Effective mass along ∇z from the ground state's density, in a tetragonal lattice with space group P4₂bc

In the infinite continuum, H = −∇² + (∇²√ρ)/√ρ has ground state √ρ, where

ρ = 1 − 0.1 C₁ − 0.2 C₂ − 0.25 C₃
C₁ = sin 2z
C₂ = cos 2x sin z − cos 2y sin z
C₃ = sin 2x sin y − sin x sin 2y

The coordinates are the phases of the reciprocal basis vectors, in which ∇² = ∂x² + ∂y² + 0.75∂z². For small k along ∇z the lowest band is φ|k|². Bound φ = m/m*, which is also a mean-field condensate's superfluid fraction at this density.

Bounds are rounded outwards (lower ones down, upper ones up). Percentages come from the printed numbers.

For periodic u, the state √ρ exp(iκ(z + u)) has energy κ²J, where J = ⟨ρ|∇(z + u)|²⟩ is a mean over the cell. The best u is exact to order κ², so φ = min J/0.75. Subdividing the cell proves 0.4 ≤ ρ ≤ 1.6, so φ ≥ 0.4. By Cauchy–Schwarz, any conserved current also gives a lower bound. A uniform one gives φ ≥ 1/⟨1/ρ⟩ ≥ 0.93, and straight streamlines (Leggett) the mean of each line's harmonic mean, φ ≥ 0.97. At fixed z, ρ averages to 1 − 0.1 sin 2z, so the best u(z) gives the harmonic mean of that, φ ≤ 0.9950.

Any u has a residual r = ∇·ρ∇(z + u), and correcting it would lower J by exactly ⟨r (−∇·ρ∇)⁻¹ r⟩. Replacing ρ there by its extremes puts the minimum between J − R/0.4 and J − R/1.6, where R = ⟨r (−∇²)⁻¹ r⟩. These twelve waves are needed, with −∇²f = tf:

wave | t | mean square
f₁ = cos 2z | 3 | 1/2
f₂ = cos 2x cos z − cos 2y cos z | 4.75 | 1/2
f₃ = sin 2z | 3 | 1/2
f₄ = cos 2x sin z − cos 2y sin z | 4.75 | 1/2
f₅ = sin 2x sin y cos z + sin x sin 2y cos z | 5.75 | 1/4
f₆ = sin 2x sin y cos 2z − sin x sin 2y cos 2z | 8 | 1/4
f₇ = cos 2x sin 3z − cos 2y sin 3z | 10.75 | 1/2
f₈ = cos 2x cos 2y sin 2z | 11 | 1/8
f₉ = sin 4z | 12 | 1/2
f₁₀ = sin 3x sin 2y cos z + sin 2x sin 3y cos z | 13.75 | 1/4
f₁₁ = sin 4x sin y cos z + sin x sin 4y cos z | 17.75 | 1/4
f₁₂ = cos 4x sin 2z + cos 4y sin 2z | 19 | 1/2

∇z·∇C₁ = 1.5 f₁, ∇z·∇C₂ = 0.75 f₂ and ∇z·∇C₃ = 0. So u = 0 has r = −0.15 f₁ − 0.15 f₂ and R = 0.15²×(1/2)/3 + 0.15²×(1/2)/4.75 ≈ 0.006118, giving 0.9796 ≤ φ ≤ 0.9950. Next vary u in f₁ and f₂.

−∇·(C₁∇f₁) = 3 f₉
−∇·(C₂∇f₁) = −(3/4) f₄ + (9/4) f₇
−∇·(C₃∇f₁) = 3 f₆
−∇·(C₁∇f₂) = (13/8) f₄ + (25/8) f₇
−∇·(C₂∇f₂) = (3/4) f₃ − (11/2) f₈ + (19/8) f₁₂
−∇·(C₃∇f₂) = (11/8) f₅ − (27/8) f₁₀ + (35/8) f₁₁

With coefficients c₁ and c₂, J = 0.75 + 0.15 c₁ + 0.15 c₂ + 1.5 c₁² + 2.375 c₂². Near its minimum, u = −0.05 f₁ − 0.032 f₂ has J ≈ 0.743882 and
r = 0.002 f₂ − 0.0048 f₃ + 0.0023 f₄ − 0.011 f₅ − 0.0375 f₆ − 0.0325 f₇ + 0.0352 f₈ − 0.015 f₉ + 0.027 f₁₀ − 0.035 f₁₁ − 0.0152 f₁₂.
Then R ≈ 0.000163 (its largest parts being 30% from f₇, 27% from f₆ and 11% from f₁₁), so 0.99129 ≤ φ ≤ 0.99171. The best u has the symmetry of ∇z·∇ρ, and all such waves up to a cutoff give:

symmetrized waves in u | J/0.75 ≤ | φ ≥ | φ ≤ | width/(1 − φ) | time
6 with t ≤ 4.75 | 0.99184 | 0.99131 | 0.99171 | 4.8% | 0.9 ms
16 with t ≤ 8 | 0.99177 | 0.99139 | 0.99168 | 3.5% | 0.9 ms
39 with t ≤ 16 | 0.991651 | 0.991552 | 0.991626 | 0.88% | 5 ms
90 with t ≤ 28 | 0.9916084 | 0.9916045 | 0.9916074 | 0.035% | 2 ms
202 with t ≤ 47.75 | 0.99160672 | 0.99160640 | 0.99160664 | 0.0029% | 5 ms

So 1.00846440 ≤ m*/m ≤ 1.00846465. Second order in ρ − 1 gives 1 − 0.006118/0.75, which is provably too high, by about 2.8% of 1 − φ. Along ∇x, φ lies in [0.97505, 0.97506], so that direction is heavier.

Changing the modulation gives:

ρ | second order | certified φ
1 − 0.05 C₁ − 0.1 C₂ − 0.125 C₃ | 0.99796 | [0.99794, 0.99795]
1 − 0.2 C₂ − 0.25 C₃ | 0.99684 | [0.99675, 0.99676]
1 − 0.1 C₁ − 0.25 C₃ | 0.99500 | [0.99492, 0.99493]
1 − 0.1 C₁ − 0.2 C₂ | 0.99184 | [0.99172, 0.99173]